Grand potential of free fermions on the square lattice with axial second neighbours at T = 1

The infinite square lattice with axial second neighbours has a site at each integer (r₁,r₂). Sites that differ by (1,0) or (0,1) share a bond of type 1, and those that differ by (2,0) share a bond of type 2. Spinless fermions hop with the one-particle matrix h, whose elements are −2 on type 1 and −1 on type 2, with site energies 2 measured from the chemical potential. With Boltzmann's constant 1, bound W = 1 − T ln 2 − Ω, where Ω is the grand potential per site.

Bounds are rounded outwards (lower ones down, upper ones up), and the gaps between them come from the printed numbers.

Over h's eigenvalues ε, Ω = ⟨ε⟩/2 − T⟨ln 2cosh(ε/2T)⟩. So W is the mean of g(x) = ln cosh((1/2)√x) over the spectrum of x = h². As a sum of T ln(1 + x/ν²) over Matsubara frequencies ν, g has derivatives of alternating sign. The largest absolute row sum of h is 12, so x ≤ 144.

Summing the squares in a row of hᵏ gives the diagonal of h²ᵏ.
h²: 5×2² + 2×1² = 22; h⁴: 22² + 6×8² + 10×4² + 2×1² = 1030; h⁶: 2×108² + 92² + 2×84² + 2×39² + 14×24² + 4×12² + 2×10² + 2×8² + 8×6² + 2×1² = 58204; h⁸: 1030² + 2×544² + 4×480² + 2×400² + 4×296² + 4×216² + 8×96² + 4×80² + 6×64² + 8×48² + 2×44² + 4×32² + 4×24² + 6×16² + 8×8² + 2×1² = 3586118.

For k = 0, 1, …, the moments mₖ = ⟨xᵏ⟩ begin 1, 22, 1030, 58204, 3586118, 232548052, 15610118044, 1074692527224. The means of (144 − x)xᵏ begin 122, 2138, 90116, 4795258, 283852940, 17876801444.

A Gauss, Radau or Lobatto rule replaces the spectrum by a few weighted nodes with the same moments up to order K, fixing none, one or both ends of x's range as nodes. The others are the roots of a polynomial that is orthogonal under the weight which vanishes at those ends. The rule integrates a Hermite interpolant of g, whose remainder has one sign, so rules with a node at 0 give lower bounds and the others upper bounds.
K = 1: Lobatto gives (61/72) g(0) + (11/72) g(144), so W ≥ 0.810.
   Gauss gives g(22), so W ≤ 1.662.
K = 2: Radau gives (273/515) g(0) + (242/515) g(515/11), so W ≥ 1.282.
   Radau gives 0.9646 g(1069/61) + (273/7715) g(144) ≈ 1.365 + 0.188, so W ≤ 1.553.
K = 3: Lobatto gives 0.4950 g(0) + 0.4980 g(42.15) + 0.007003 g(144) ≈ 0 + 1.272 + 0.037, so W ≥ 1.309.
   Gauss, from the roots of 91x² − 5924x + 36598, gives 0.7057 g(6.912) + 0.29426 g(58.187) ≈ 0.4877 + 0.9185, so W ≤ 1.407.
K = 4: Radau, from the roots of 54897x² − 4736119x + 76498981, gives 0.3771 g(0) + 0.424081 g(21.5205) + 0.198813 g(64.7524) ≈ 0 + 0.69379 + 0.66217, so W ≥ 1.355.
   Radau, from the roots of x² − 61.085x + 331.83, gives 0.67688 g(6.027) + 0.32166 g(55.06) + 0.0014640 g(144) ≈ 0.417 + 0.971 + 0.008, so W ≤ 1.396.

Gaps are relative to the last row's midpoint, W ≈ 1.37, and some odd K are skipped.
K | W ≥ | W ≤ | gap/W
5 | 1.359 | 1.377 | 1.3%
6 | 1.3673 | 1.3748 | 0.55%
7 | 1.3680 | 1.3714 | 0.25%
8 | 1.3695 | 1.3711 | 0.12%
10 | 1.37002 | 1.37033 | 0.023%
12 | 1.370114 | 1.370180 | 0.0048%
14 | 1.370134 | 1.370149 | 0.0011%
16 | 1.3701386 | 1.3701419 | 0.00024%
18 | 1.37013960 | 1.37014035 | 5.5×10⁻⁵%
These rules and 20 exact moments took 0.2 s. The high-temperature series begins with about 2.750 − 5.365 + 20.21 − 94.50 ≈ −76.91, with growing terms. At K = 8, knowing only x ≤ 288 gives W ≤ 1.3713, and having no ceiling W ≤ 1.3714, which multiply the gap by 1.1 and 1.2.

The derivatives of ½√x tanh(√x/2T) and of √x alternate too. At K = 18, the first gives the energy −0.8162996 ≤ ⟨H − μN⟩ ≤ −0.8162901 per site, hence for the entropy s = (⟨H − μN⟩ − Ω)/T, 0.246987 ≤ s ≤ 0.246998. The second gives −0.937 ≤ Ω ≤ −0.914 at T = 0.